He⁺ in a hard sphere with a cubic field

In atomic units and without spin, H = ½p² − 2/r − 0.4(x⁴ + y⁴ + z⁴ − 3x²y² − 3y²z² − 3z²x²) in the continuum ball r < 2, with ψ = 0 at its wall. Enclose E, the lowest level with L_z ≡ 1 mod 4 and even parity in z. Levels are counted within that sector.

Bounds are rounded outwards (lower ones and floors down, upper ones up). Gaps come from the printed numbers.

Split off U = −0.4(x⁴ + y⁴ + z⁴ − 3x²y² − 3y²z² − 3z²x²), which is at least −6.4 in the ball. The rest separates, and local energies bound its first levels:
level | orbital (m) | at least | with U = −6.4
1 | 2p (1) | 0.574 | −5.826
2 | 4f (−3) | 4.572 | −1.828
3 | 4f (1) | 4.572 | −1.828
4 | 3p (1) | 5.046 | −1.354
5 | 6h (−3) | 9.547 | 3.147
6 | 6h (1) | 9.547 | 3.147
7 | 6h (5) | 9.547 | 3.147
8 | 5f (−3) | 11.689 | 5.289

Try f = r(2 − r)Y(1, 1), where Y(ℓ, m) are normalized spherical harmonics with Condon–Shortley signs.
  (x⁴ + y⁴ + z⁴ − 3x²y² − 3y²z² − 3z²x²)Y(1, 1) = r⁴[−(√14/21)Y(3, 1) − (√210/63)Y(3, −3) + (5√462/462)Y(5, 5) + (√55/33)Y(5, 1) + (√2310/1386)Y(5, −3)], and ⟨r⁴⟩ = 112/33.
With ⟨½p²⟩ = 21/8 and ⟨1/r⟩ = 7/8, E ≤ 2.625 − 1.75 ≤ 0.875, and the variance is 3.334. Temple's bound E ≥ ⟨H⟩ − variance/(ρ − ⟨H⟩) needs a floor ρ under level 2 but above ⟨H⟩, and −1.828 is too low.

To raise it, replace U by sU − 6.4(1 − s), so that every level rises with s. A floor ρ for one level then stays valid at larger s. There, each negative root of (H − ρ)v = μ(H − ρ)²v in a basis gives a floor ρ + 1/μ for one of the levels below (Lehmann). With 168 polynomials, and each s chosen beforehand from their Ritz values:
s | floor used | new floors, from level 1 | seconds, given the matrices
0.3 | 5.289 for level 8 | −3.911, −0.024, 0.117, 0.580, 4.934, 4.998, 5.188 | 0.009
0.95 | 4.934 for level 5 | 0.204, 3.762, 4.304, 4.803 | 0.008
1 | 4.803 for level 4 | 0.518, 4.049, 4.624 | 0.008
With ρ = 4.049 as the floor for level 2, the single function f gives about 0.8750 − 3.334/3.174, so E ≥ −0.2. Two orthogonal functions, each normalized, do better:
function | row of H | row of H² | coefficient
r(2 − r)Y(1, 1) | 0.875, 1.259 | 4.100, 15.608 | 5
r(2 − r)(r − 5/4)Y(1, 1) | 1.259, 5.925 | 15.608, 73.017 | −1
That mixture has ⟨H⟩ ≈ 15.21/26 ≈ 0.585, ⟨H²⟩ ≈ 19.437/26 ≈ 0.748 and variance 0.406, so 0.46 ≤ E ≤ 0.59.

Lehmann's lower bound is Temple's for the best mixture. Here it and Ritz's upper bound use polynomials in r, x, y and z that vanish at the wall, and Δ ≈ 3.53 is the distance to level 2.
degree | functions | Lehmann from 4.049 | Ritz | gap/Δ | seconds, given the matrices
2 | 1 | −0.2 | 0.9 | 0.31 | 0.003
3 | 2 | 0.46 | 0.58 | 0.034 | 0.003
4 | 5 | 0.493 | 0.544 | 0.014 | 0.003
5 | 8 | 0.495 | 0.542 | 0.013 | 0.003
6 | 14 | 0.504 | 0.524 | 0.0057 | 0.003
8 | 30 | 0.51828 | 0.51881 | 1.5e-4 | 0.004
10 | 55 | 0.51852 | 0.51868 | 4.5e-5 | 0.005
12 | 91 | 0.5186551 | 0.5186573 | 6.2e-7 | 0.007
The first floor, −1.828, is below E itself.

The best function has ⟨x⁴ + y⁴ + z⁴ − 3x²y² − 3y²z² − 3z²x²⟩ ≈ 0.299 (f has 0), and its largest weights are 0.9882 on Y(1, 1), 0.0058 on Y(3, −3), 0.0035 on Y(3, 1), 0.0013 on Y(5, 5) and 0.0011 on Y(5, 1) (uncertified).

Scaling the applied field:
factor | steps in s | level 2's floor before | after | lower | upper
0.1 | 1 | 3.932 | 4.297 | 0.57361 | 0.57362
0.3 | 1 | 2.652 | 4.456 | 0.56956 | 0.56957
0.7 | 2 | 0.092 | 4.240 | 0.54811 | 0.54812
1 | 3 | −1.828 | 4.049 | 0.51865 | 0.51866
1.3 | 3 | −3.748 | 3.839 | 0.47548 | 0.47549